The saturation field of the extended Hubbard model of poly(2,6-pyridinylene ketone)

An infinite chain of C6H3NO units is modelled by one π orbital on each of the sites A, C, D, E, F, G (carbon); B (imine nitrogen); L (carbonyl oxygen). Each cell's bonds, with the far end's cell offset in brackets, are of five types:
  α: G–L, with t = 2.6
  β: A–B, B–C, with t = 2.4
  γ: A–F, C–D, with t = 2.4
  δ: D–E, E–F, with t = 2.4
  ζ: C–G, G–A(1), with t = 2.2
Coordination numbers are 3 for A, C and G, 2 for B, D, E and F, and 1 for L.

  H = Σ_bonds [−t T_ij + V q_i q_j] + Σ_sites [(U/2) q_i² + ε q_i],

with T_ij = Σ_σ (c†_iσ c_jσ + h.c.) and q_i = n_i − 1. Here V = 5 and U = 11; ε = 0 on A, C, D, E, F and G; ε = −1.2 on B; ε = −2.4 on L. Energies are in eV. There is n = 1 electron per site. A field adds −ω times the total Sᶻ. What is the least ω = ω_c at which the state with all spins up is a ground state?

Bounds are rounded outwards (lower ones down, upper ones up), and Lanczos's values of Δ up. Percentages come from the printed bounds.

A lower bound on ω_c. The polarized state cannot hop, and is an eigenstate of H with energy 0 per site. If one flipped spin changes H by Δ, a dilute gas of them wins for ω < −Δ. Apply −3 S⁻_A + 2 S⁻_B − 3 S⁻_C + S⁻_D − S⁻_E + S⁻_F + 3 S⁻_G − S⁻_L, summed over the cells R with phase exp(ikR) at k = 0. Lanczos's recursion from this state has the diagonal elements 0, 6, ≈10.768, ≈10.909, ≈10.955 and squared couplings 48752/875, ≈36.057, ≈42.423, ≈25.774. Numbers marked ≈ are rounded from exact fractions, which the later steps use. Two vectors give Δ = 3 − √(9 + 48752/875) ≤ −5.0446, and further ones −5.7937, −5.9331 and −5.9494.
A larger basis has every configuration, up to translation, that H reaches in a few steps from a flip within one site. With 144 of them, the lowest Δ is about −5.953 at k = 0, −5.941 at π/6, −5.904 at π/3, −5.844 at π/2, −5.762 at 2π/3, −5.662 at 5π/6 and −5.583 at π. At k = 0 the proved bounds are:
steps | configurations | ω_c is at least
1 | 26 | 5.0943
2 | 52 | 5.8172
3 | 82 | 5.9392
4 | 112 | 5.9513
6 | 176 | 5.9534
Going on to 368 configurations adds nothing at this precision.
The flip can also fall apart. A hole at k = 0 changes H by at most 0.0021, and a distant down electron at k = 0 by at most −0.5574, so ω_c ≥ 0.5553, which is no better.

An upper bound. Spread the terms of one cell of H − ωSᶻ − μ Σ q_i over equivalent places in a cluster operator h, or in several (I, II, …). The whole is then a positive sum of symmetric copies of these, so if all spins up is lowest in each, it is an exact ground state. The table has the least ω for which this was proved, with each type of term's total shared equally and with the shares optimized. In equal sharing, each of several clusters counts once for every symmetric copy that it has per cell. The equivalent sites are A ~ C and D ~ F. Sites are named by position, so B1 is site B of cell 1.
row | sites | bonds | equal weights | optimized | excess over 5.9534 | seconds
(a) | A0 B0 F0; C0 G0 L0; D0 E0 F0 | 1β 1γ; 1α 1ζ; 2δ | 12.297 | 9.900 | 66% | 0.3
(b) | A0 E0 F0; C0 G0 L0; A0 B0 C0 | 1γ 1δ; 1α 1ζ; 2β | 11.819 | 9.296 | 56% | 0.4
(c) | A0 B0 E0 F0; C0 D0 G0 L0 | 1β 1γ 1δ; 1α 1γ 1ζ | 10.048 | 9.552 | 60% | 0.3
(d) | B0 C0 D0 G0; A0 D0 E0 F0; C0 G0 L0 A1 | 1β 1γ 1ζ; 1γ 2δ; 1α 2ζ | 14.228 | 7.378 | 24% | 1
(e) | B0 C0 D0 G0 L0; A0 B0 D0 E0 F0 | 1α 1β 1γ 1ζ; 1β 1γ 2δ | 10.527 | 7.472 | 26% | 2
(f) | B0 C0 D0 E0 G0; B0 C0 D0 G0 L0 | 1β 1γ 1δ 1ζ; 1α 1β 1γ 1ζ | 9.684 | 7.487 | 26% | 2
(g) | B0 C0 D0 E0 G0 L0 | 1α 1β 1γ 1δ 1ζ | 7.413 | 7.413 | 25% | 0.8
(h) | B0 C0 D0 E0 F0 G0 L0 | 1α 1β 1γ 2δ 1ζ | 8.267 | 7.355 | 24% | 5
(i) | B0 C0 D0 E0 G0 L0 A1 | 1α 1β 1γ 1δ 2ζ | 11.034 | 6.803 | 14% | 4

Row (i) is best, and equal weights reach only 7.413. Result: 5.9534 ≤ ω_c ≤ 6.803 eV. So no larger complex can lie more than 0.8496 per flip below the best of the trial states. The upper bound comes from row (i), by a separate certificate that is not shown.